Temple and Schur bounds for Ni₆ as an octahedron

All 6 sites are Ni²⁺ (s = 1). H = Σ J Sᵢ·Sⱼ over 12 bonds (model values, cm⁻¹):
J = 20 on 1–2, 1–3, 1–5, 2–3, 2–5, 2–6, 3–4, 3–6, 4–5, 4–6, 5–6
J = 16 on 1–4
Bound E(S), the lowest energy of total spin S, and find the ground state's spin.

Bounds are rounded outwards (lower ones down, upper ones up), and the squared elements w and the terms of Schur's sum are rounded up. Errors and differences come from the printed numbers.

With S(…) summing spins, H is H₀ = 20 S(1,6)·S(3,5) + 20 S(1,3,5,6)·S(2,4) plus V = −4 S₁·S₄. If S(1,6), S(3,5), S(1,3,5,6) and S(2,4) have spins a, b, c and d, H₀ has Kambe's levels ε = −10 a(a+1) − 10 b(b+1) − 10 d(d+1) + 10 S(S+1). Also −4 S₁·S₄ ≥ −4×1×1 = −4.

By Weyl, a sector's nth level is at least its nth ε − 4; ρ is this bound for n = 2. Its first Kambe state has ⟨H⟩ = η ≥ E, where each bond of V adds J × projection factors × the dot product of the groups it joins. V's squared elements w to other states follow from 6j symbols, and only nonzero ones are listed. Temple gives E ≥ η − Σw/(ρ − η) if η < ρ. The Schur complement gives E ≥ L if L < ρ and Σ w/(ε − 4 − L) ≤ η − L.

S = 0, 15 multiplets: (a, b, c, d) = (2, 2, 2, 2) at ε = −180, (2, 2, 1, 1) at −140, (1, 2, 2, 2) at −140, (2, 1, 2, 2) at −140, …
  η = −180 − 4×(1/4)×(1/2)×(−6) = −177, and ρ = −144.
  To (2, 2, 1, 1) at −140: w = 4²×7/16 = 7
  To (1, 2, 2, 2) at −140: w = 4²×7/16 = 7
  To (1, 2, 1, 1) at −100: w = 4²×7/48 < 2.334
  Temple: E ≥ −177 − 16.334/33 ≥ −177.495.
  Schur: L = −177.451 works, as 7/33.451 + 7/33.451 + 2.334/73.451 ≤ 0.2093 + 0.2093 + 0.0318 = 0.4504 ≤ 0.451.

S = 1, 36 multiplets: (a, b, c, d) = (2, 2, 1, 2) at ε = −160, (2, 2, 2, 2) at −160, (2, 2, 3, 2) at −160, (2, 2, 0, 1) at −120, …
  η = −160 − 4×(1/4)×(1/2)×(−3) = −158.5. The lowest ε is degenerate, so Weyl's E ≥ −164 stands.

Diagonalization certifies −177.39768 ≤ E(0) ≤ −177.39767. Errors from that upper end, relative to η − E ≈ −177 + 177.39767 = 0.39767, with Schur and Ritz keeping the lowest Kambe states exactly:
  Weyl: ≥ −184 (1660%)
  Temple: ≥ −177.495 (24%)
  1 state: ≥ −177.451 (13%), ≤ −177 (100%)
  4 states: ≥ −177.4005 (0.71%), ≤ −177.355 (11%)
  7 states: ≥ −177.3993 (0.41%), ≤ −177.358 (10%)
  10 states: ≥ −177.39768 (<0.01%), ≤ −177.39767 (<0.01%)

For other spins Weyl gives E(2) ≥ −124 from (2, 2, 0, 2), E(3) ≥ −64 from (2, 2, 1, 2), E(4) ≥ 16 from (2, 2, 2, 2), and no less for the rest. So S = 0 is lowest, by between −164 + 177.39767 = 13.39767 and −158.5 + 177.39768 = 18.89768 cm⁻¹.